Ground-state bootstrap of two coupled Kerr oscillators with two-photon driving

Bosonic modes a and b have, with no cut-off on the number of quanta,
  H = a†²a² + 0.5b†²b² − 2b†b − 0.5(b†² + b²) − 0.5(a†b + b†a).
Bound its lowest eigenvalue E₀ on both sides.

Bounds, including derived ones, are rounded outwards (lower ones down, upper ones up). Widths and growth factors come from the printed numbers, and keep two significant digits.

Means are taken in a ground state, averaged over (a, b) → (−a, −b) and complex conjugation, so they are real. The equations of motion are
  [a, H] = 2a†a² − 0.5b
  [b, H] = b†b² − 0.5a − b† − 2b
Stationarity, ⟨[O, H]⟩ = 0, gives
  O = a²: 4⟨a†a³⟩ + 2⟨a²⟩ − ⟨ab⟩ = 0
  O = a†b: −2⟨a†b†a²⟩ + ⟨b†²ab⟩ − 0.5⟨a†a⟩ − ⟨ab⟩ − 2⟨b†a⟩ + 0.5⟨b†b⟩ = 0
  O = ab: 2⟨a†a²b⟩ + ⟨b†ab²⟩ − 0.5⟨a²⟩ − 2⟨ab⟩ − ⟨b†a⟩ − 0.5⟨b²⟩ = 0
  O = b²: 2⟨b†b³⟩ − ⟨ab⟩ − 3⟨b²⟩ − 2⟨b†b⟩ − 1 = 0
No operator lowers the ground energy, so ⟨O†[H, O]⟩ ≥ 0:
  O = a: −2⟨a†²a²⟩ + 0.5⟨b†a⟩ ≥ 0
  O = a†: 2⟨a†²a²⟩ + 4⟨a†a⟩ − 0.5⟨b†a⟩ ≥ 0
  O = b: −⟨b†²b²⟩ + 0.5⟨b†a⟩ + ⟨b²⟩ + 2⟨b†b⟩ ≥ 0
  O = b†: ⟨b†²b²⟩ − 0.5⟨b†a⟩ − ⟨b²⟩ − 2 ≥ 0
  O = a†a: 0.5⟨b†a⟩ ≥ 0
  O = a†b: 2⟨a†²b†a²b⟩ − ⟨a†b†²ab²⟩ + 0.5⟨a†b†a²⟩ + ⟨a†ab²⟩ + 6⟨a†b†ab⟩ − 0.5⟨b†²ab⟩ − ⟨b†²b²⟩ + 0.5⟨b†a⟩ + ⟨b²⟩ + 2⟨b†b⟩ ≥ 0

For a short certificate, H equals −6.37 + v†Gv, where the positive pivots of G's Gaussian elimination show that it is a sum of squares:
  v = (b², b†b, b†a, a†b, a†a, b†², 1), G = [0.0933, 0.0794, 0.0084, 0, 0.01, 0, −0.574; 0.0794, 0.385, −0.044, 0.044, −0.0858, −0.0794, −1.2647; 0.0084, −0.044, 0.114, 0, 0.188, 0, −0.211; 0, 0.044, 0, 0.0576, −0.188, −0.0084, −0.057; 0.01, −0.0858, 0.188, −0.188, 1, −0.01, −0.557; 0, −0.0794, 0, −0.0084, −0.01, 0.0217, 0.2328; −0.574, −1.2647, −0.211, −0.057, −0.557, 0.2328, 6.3266], pivots ≈ 0.093, 0.32, 0.11, 0.051, 0.0075, 4.4×10⁻⁵, 0.016
So E₀ ≥ −6.37.

By themselves, squares O†O with O above degree 2 add nothing, since their leading terms can't cancel. They count in the rows that impose both ⟨O†O⟩ ≥ 0 and ⟨O†[H, O]⟩ ≥ 0. The table has the least and greatest ⟨H⟩ that the constraints allow, for all O up to a degree, from exactly checked semidefinite duals. The width between them is relative to 0.561, the best upper bound's gain over the best coherent state, whose energy is about −5.506.

constraints | free moments | lower | upper | width | seconds
squares only | 25 | −6.198 | none | — | 0.04
both, degree 2 | 35 | −6.187 | −1.771 | 7.9 | 0.1
both, degree 3 | 76 | −6.097 | −5.570 | 0.94 | 0.7
both, degree 4 | 138 | −6.06757 | −6.0612 | 0.011 | 7
both, degree 5 | 225 | −6.067048364 | −6.06654 | 9.1×10⁻⁴ | 64

A trial state with 30 oscillator states a mode gives E₀ ≤ −6.067048363. With constraints left out at degree 4, each bound's distance from the opposite end of the best interval, [−6.067048364, −6.067048363], grows by the factor in brackets:

restriction | lower | upper
O above degree 2 only annihilates | −6.110 (×82) | −3.877 (×370)
O above degree 2 has at most one creation operator | −6.086 (×36) | −5.904 (×28)
no O above degree 2 mixes modes | −6.0767 (×19) | −5.785 (×48)
⟨O†[H, O]⟩ ≥ 0 only to degree 3, stationarity kept | −6.06757 (×1.0) | −6.0600 (×1.2)
⟨O†O⟩ only to degree 3 | −6.080 (×25) | −6.021 (×7.9)

With ⟨H⟩ at most the trial state's energy, the constraints bound other means, beside uncertified values.

mean of | certified at degree 4 | an optimum with squares only
a†a | [0.8287, 0.8365] | 0.84
b†b | [3.447, 3.466] | 3.47
a†²a² | [0.2616, 0.2670] | 0.24
a†² + a² | [0.7980, 0.8010] | 0.75
a†b + b†a | [3.087, 3.106] | 3.08
a†b† + ab | [2.8506, 2.8606] | 2.78
a†b†ab | [2.742, 2.784] | 2.76

The best coherent state, rounded to a = 0.8 and b = 1.8, gives E₀ ≤ −5.501. The ratio ⟨a†²a²⟩/⟨a†a⟩² is in [0.373, 0.389], so the number distribution is narrower than Poisson's. The covariance of a†a and b†b is negative, in [−0.158, −0.072].